Two charged anyons with statistics parameter 1/3 in a trap, between two solvable couplings

Two anyons in a plane gain the phase exp(iπα), α = 1/3, on exchange, and their wavefunction vanishes at contact. They have H = ½(p₁² + p₂² + r₁² + r₂²) + V in oscillator units, with V = 6/r at distance r. E is the lowest level with relative angular momentum 2 + α and an unexcited centre of mass.

Bounds are rounded outwards (lower ones down, upper ones up), and λ's fraction of the way between the solvable couplings is rounded down. Relative errors come from the printed numbers.

Write the state as f(r) times the free r^(7/3) exp(−r²/4). On f, H = 13/3 + K + V, and means ⟨…⟩ have the weight r^(17/3) exp(−r²/2). Here Krᵏ = k rᵏ − k(k + 14/3) rᵏ⁻². With V = λ/r and ε = E − 13/3, f = Σcₖrᵏ needs k(k + 14/3)cₖ = λcₖ₋₁ + (k − 2 − ε)cₖ₋₂, with c₀ = 1.

To end at degree 2 the series needs ε = 2, and then c₁ = (3/17)λ, c₂ = −3/20 + (9/680)λ² and c₃ = −(111/7820)λ + (9/15640)λ³. The largest zero of c₃, λ² = 74/3, λ ≈ 4.96655, gives the nodeless ground state f ≈ 1 + 0.8765r + 0.1765r².

To end at degree 3 the series needs ε = 3, and then c₁ = (3/17)λ, c₂ = −9/40 + (9/680)λ², c₃ = −(393/15640)λ + (9/15640)λ³ and c₄ = 27/4160 − (45/40664)λ² + (27/1626560)λ⁴. The largest zero of c₄, λ² = 100/3 + √(6481/9), λ ≈ 7.75682, gives likewise f ≈ 1 + 1.369r + 0.5713r² + 0.07366r³.

ε(λ) is concave, being a minimum of linear functions, and λ = 6 lies at least 0.37037 of the way from 4.96655 to 7.75682, so ε ≥ 2 + 0.37037 ≥ 2.3703. The two exact states, used as trial states, give the tangents 2 + 1.03345 × 0.37193 ≤ 2.3844 and 3 − 1.75682 × 0.34589 ≤ 2.3924, whose slopes are their means of 1/r. The chord can be rescaled. Give the first problem 0.64 of the relative kinetic energy and 0.589 of the trap, and the second the rest. They use 4.96655(0.64³ × 0.589)^¼ + 7.75682(0.36³ × 0.411)^¼ ≈ 5.9998 of λ, so ε ≥ (16/3)√(0.64 × 0.589) + (19/3)√(0.36 × 0.411) − 10/3 ≥ 2.3773.

At λ = 6 itself, take ε = 2.337, the best from a scan, and stop at degree 3, working with exact coefficients and rounding only for display:
f ≈ 1 + (18/17)r + 0.30120r² + 0.017023r³
(K + V − 2.337)f ≈ 0.0006344r² + 0.01129r³.
Both are positive, so Barta gives ε ≥ 2.337.
With 2.597 and degree 2:
f ≈ 1 + (18/17)r + 0.28170r²
(K + V − 2.597)f ≈ −0.0007676r − 0.1682r².
Their signs differ everywhere, so the mean energy is lower and ε ≤ 2.597.

⟨Krᵏ⟩ = 0 and ⟨r⟩ = μ = √2 Γ(23/6)/Γ(10/3) ≈ 2.487298 give ⟨r²⟩ = 20/3, ⟨r³⟩ = (23/3)μ, ⟨r⁴⟩ = 520/9, ⟨r⁵⟩ = (667/9)μ and ⟨r⁶⟩ = 16640/27. So Barta's unrounded f has ⟨f²⟩ ≈ 39.963, mean 2.337 + 0.0420586 and variance 0.0002621. The series ends at degree 4 with one change of sign at λ ≈ 5.276, where the second level is therefore at least 4, and it rises with λ, so Temple subtracts 0.0002621/(4 − 2.3790586).

Against the estimate ε ≈ 2.37891938 from 14 powers:
method | ε | relative error
chord | ≥ 2.3703 | 0.36%
rescaled chord | ≥ 2.3773 | 0.068%
series of degree 3 | ≥ 2.337 | 1.8%
Temple | ≥ 2.378896 | 0.00098%
better tangent | ≤ 2.3844 | 0.23%
series of degree 2 | ≤ 2.597 | 9.2%
mean of Barta's f | ≤ 2.37906 | 0.0059%
Hence 6.712229 ≤ E ≤ 6.71240.